Exactly solvable pieces for the spin-5/2 Heisenberg model on a four-coordinated tetragonal net, J = (1, 1/2, 1/2)

Spins 5/2 sit on an infinite four-coordinated tetragonal net. Its 3D cell has eight sites (A1 to A8), and A7(1,0,1) is A7 shifted by (1,0,1) cells. Each cell's 16 bonds form three symmetry classes:
class 1, J₁ = 1: A1–A2, A3–A7(1,0,1), A4–A5, A6–A8(0,−1,−1) (making dimers)
class 2, J₂ = 1/2: A1–A4(1,0,0), A2–A5(1,1,0), A3–A8(0,−1,0), A6–A7 (making dimers)
class 3, J₃ = 1/2: A1–A3, A1–A8, A2–A6(0,1,0), A2–A7, A3–A4, A4–A8, A5–A6, A5–A7(0,−1,0) (making squares)
H = Σ J Sᵢ·Sⱼ counts each bond once, with ħ = 1. Bound the ground-state energy per site, e.

Decimal bounds are rounded outwards (lower ones down, upper ones up). Gaps and percentages come from the printed numbers.

Let cₖ be the mean of ⟨S·S⟩ over class k. The classes have 1/2, 1/2 and 1 bonds per site, so e = (1/2)c₁ + (1/4)c₂ + (1/2)c₃. An operator inequality on a small piece, averaged over its symmetry copies, constrains c₁, c₂ and c₃ in any state. Minimizing e under such constraints gives a lower bound. A piece's sites are numbered as listed, and a sum of spins shares its letter with its quantum number.

Single bonds allow −35/4 ≤ c₁, c₂, c₃ ≤ 25/4, so e ≥ −175/16, with the optimum c = (−35/4, −35/4, −35/4).

Stars.
(a) On the two-arm star {A1, A2, A4(1,0,0)}, K = S₂+S₃ and T = S₁+K give S₁·K = (1/2)T(T+1) − (1/2)K(K+1) − 35/8, with minimum −15 at (K, T) = (5, 5/2) (next −25/2 at (4, 3/2), then −23/2 at (5, 7/2)). Its bonds 1–2 (class 1) and 1–3 (class 2) give c₁ + c₂ ≥ −15, which the last optimum's −35/2 violates.
(b) On the three-arm star {A1, A2, A3, A8}, K = S₂+S₃+S₄ and T = S₁+K give S₁·K = (1/2)T(T+1) − (1/2)K(K+1) − 35/8, with minimum −85/4 at (K, T) = (15/2, 5) (next −75/4 at (13/2, 4), then −65/4 at (11/2, 3)). Its bonds 1–2 (class 1) and 1–3, 1–4 (class 3) give c₁ + 2c₃ ≥ −85/4, which the last optimum's −105/4 violates.
By (a) and (b), e = (1/4)(c₁ + c₂) + (1/4)(c₁ + 2c₃) ≥ −15/4 − 85/16 = −145/16, now at c = (−35/4, −25/4, −25/4).

Complete multipartite pieces.
(c) On the square {A1, A4, A3, A8} (opposite corners first), K = S₁+S₂, L = S₃+S₄ and T = K+L give K·L = (1/2)T(T+1) − (1/2)L(L+1) − (1/2)K(K+1), with minimum −30 at (K, L, T) = (5, 5, 0) (next −29 at (5, 5, 1)). Its four bonds of class 3 give 4c₃ ≥ −30, which the last optimum's −25 satisfies.
They gain nothing, as c = (−35/4, −25/4, −25/4) still satisfies the one inequality kept for these pieces.

Trial states give upper bounds.
Point the spins in a plane, with A1 at 0°, A2 at 150°, A3 at 210°, A4 at 60°, A5 at 270°, A6 at 120°, A7 at 300°, A8 at 210°, and turn them by 120°, 240° and 0° per cell along the three axes. Then c₁ = (25/4)cos 150°, c₂ = (25/8)cos 120° + (25/8)cos 180° and c₃ = (25/4)cos 150°, so e ≤ −6.5845.
Put A2, A5 and A8 down and A1, A3, A4, A6 and A7 up, reversing with each step along the first axis. Then 4 of 4, 3 of 4 and 6 of 8 bonds are antiparallel, so c = (−25/4, −25/8, −25/8) and e ≤ −175/32 = −5.46875.
On each antiparallel bond, with i up and j down, now apply exp(−2iθ SˣᵢSʸⱼ), and write s = sin θ, u = cos θ. These gates commute, and a partner of spin S shortens a site's mean spin by u^(2S). Summing 2S over a site's partners gives m = 15 (A1, A4, A6, A7), 20 (A2, A5, A8) and 10 (A3). With g = uᵐ⁻¹, a gated bond's ⟨S·S⟩ is multiplied by gᵢgⱼ + s(gᵢ + gⱼ), and any other's by u^(2S) for each partner that its ends don't share:
  c₁ = −(25/16)u²³ − (75/16)u³³ − (25/16)su⁹ − (25/4)su¹⁴ − (75/16)su¹⁹
  c₂ = −(25/8)u²⁸ + (25/16)u³⁰ − (25/16)u³⁸ − (25/16)su⁹ − (25/8)su¹⁴ − (75/16)su¹⁹
  c₃ = (25/16)u²⁵ − (75/16)u³³ − (75/16)su¹⁴ − (75/16)su¹⁹
At s = 0.07, c ≈ (−6.6421, −3.5206, −3.4833) and e ≤ −5.9428.

Each row keeps the pieces above it, except in the last column. Gaps run from the exact fractions above to the −6.5845 of the coplanar state, relative to its magnitude.
pieces added | inequalities kept for these pieces (the strongest for each left side) | e ≥ | gap | e ≥ from these and single bonds
single bonds | 6 | −10.9375 | 66% | −10.9375
stars | 8 | −9.0625 | 38% | −9.0625
complete multipartite pieces | 1 | −9.0625 | 38% | −10.3125
The last column also rests on:
  for complete multipartite pieces, e = (1/2)c₁ + (1/4)c₂ + (1/8)(4c₃) ≥ −35/8 − 35/16 − 15/4 = −165/16
Of the inequalities kept in all rows together, six aren't printed above, as no bound in the table needs them.

So −9.0625 ≤ e ≤ −6.5845. The coplanar state, with c ≈ (−5.4127, −4.6875, −5.4127), leaves slack 4.8998 in (a) and 5.0119 in (b). Multiplied by 1/4 and 1/4, that is 49% and 51% of the gap of 2.4780. With e ≤ −6.5845, the inequalities above force c₁ ≤ −1.294; c₂ ≤ 3.662; −7.500 ≤ c₃ ≤ −1.294.

Varying J₃ alone also uses:
  c₁ + c₂ + 2c₃ ≥ −55/2, from equal weights on the four-arm star {A1, A2, A3, A8, A4(1,0,0)}
The bound is then a broken line:
J₃ | optimal c | e ≥
0 to 1 | (−35/4, −25/4, −25/4) | −95/16 − (25/4)J₃
1 to 2 | (−25/4, −25/4, −15/2) | −75/16 − (15/2)J₃